A strict-correlation bound on the ground state of three electrons hopping on 5 sites of a body-centred cubic lattice

A finite lattice model has three spin-polarized electrons, at most one per site. With coordinates in units of 1/√3, the sites are A (0,1,0), B (2,1,0), C (1,0,1), D (1,2,1), E (2,1,2). The softened Coulomb pair energy 180/(r + 1) is rounded to w = 90, 84, 68 at squared distances r² = 1, 4/3, 8/3. An attraction −w to D (−130 on the site itself) gives the rounded site energies v = A −90, B −90, C −84, D −130, E −90. With n_i counting the particles on site i, the Hamiltonian is Ĥ = T + Σ v_i n_i + W, where W is the total repulsion and T hops with amplitude −t = −30 along the bonds AC, AD, BC, BD, CE, DE. E₀ is its lowest eigenvalue.

Bounds are rounded outwards (lower ones down, upper ones up). Gaps come from the printed numbers.

The pair energies are
   B  C  D  E
A 84 90 90 68
B    90 90 84
C       84 90
D          90

Upper bounds. Without hopping, the best configuration (list of occupied sites) is ADE, with repulsion 90 + 68 + 90 = 248 and site energy −310, so E₀ ≤ −62. A trial vector from diagonalizing 10 states gives E₀ ≤ −114.615, with ⟨n⟩ = A 0.75, B 0.13, C 0.53, D 0.85, E 0.75 (rounding makes them total 3.01). Gaps are relative to the 52.615 that hopping gains.

Lower bounds. For any potential u, Ĥ = (T + Σ (v_i + u_i) n_i) + (W − Σ u_i n_i). The first part describes free fermions, and is at least the sum of its lowest filled levels, which are rounded down here. The second is classical, and is at least its minimum over the 10 configurations.
1. Take u = 0. The filled levels sum to −176.795 − 105.490 − 90.000 = −372.285. The classical minimum is 236, at ABE. So E₀ ≥ −136.285 (gap 41%).
2. Take u = −v, which leaves bare hopping. The filled levels sum to −73.485 + 0.000 + 0.000 = −73.485. The classical minimum is 248 − 310 = −62, at ADE. So E₀ ≥ −135.485 (gap 40%).
3. Take the mean field of the trial occupations, Σ_{j≠i} w_ij ⟨n_j⟩, rounded and shifted: u = (0, 64, 32, 5, 0). The filled levels sum to −165.957 − 90.000 − 88.908 = −344.865. The classical minimum is 264 − 101 = 163, at BCD. So E₀ ≥ −181.865 (gap 128%).
4. Maximize over u, which is Kohn–Sham theory with the strictly correlated functional, and round: u = (0, 0, 16, 16, 0). The filled levels sum to −167.547 − 90.911 − 90.000 = −348.458. The classical minimum is 264 − 32 = 232, at ACD (tied with ACE, ADE, BCD and CDE). So E₀ ≥ −116.458 (gap 3.5%).

Before u is rounded, mixtures of the free ground states and of the classical minima share one density, A 0.60, B 0.33, C 0.58, D 0.88, E 0.60 (uncertified; rounding makes them total 2.99). The gap of 1.843 has two sources: the trial vector lies 0.321 above step 4's sum of levels and 1.522 above its classical minimum. Eight of the vector's likeliest configurations are
configuration | repulsion W | Σu | W − Σu above its minimum | probability
ADE | 90 + 68 + 90 = 248 | 16 | 0 | 0.406
ACD | 90 + 90 + 84 = 264 | 32 | 0 | 0.211
CDE | 84 + 90 + 90 = 264 | 32 | 0 | 0.211
ACE | 90 + 68 + 90 = 248 | 16 | 0 | 0.048
ABE | 84 + 68 + 84 = 236 | 0 | 4 | 0.040
ABC | 84 + 90 + 90 = 264 | 16 | 16 | 0.030
BCE | 90 + 84 + 90 = 264 | 16 | 16 | 0.030
ABD | 84 + 90 + 90 = 264 | 16 | 16 | 0.013

Changing the hopping, with u optimized anew and each gap relative to that hopping's gain:
t | E₀ ≥, with u = 0 | E₀ ≥, best u | E₀ ≤ | gap
2 | −75.7 | −62.5278 | −62.5003 | 5.5%
5 | −80.7 | −65.155 | −64.954 | 6.8%
20 | −113.0 | −93.54 | −92.11 | 4.7%
30 | −136.3 | −116.458 | −114.615 | 3.5%
50 | −184.2 | −164.10 | −161.88 | 2.2%
200 | −550.0 | −529.94 | −527.35 | 0.56%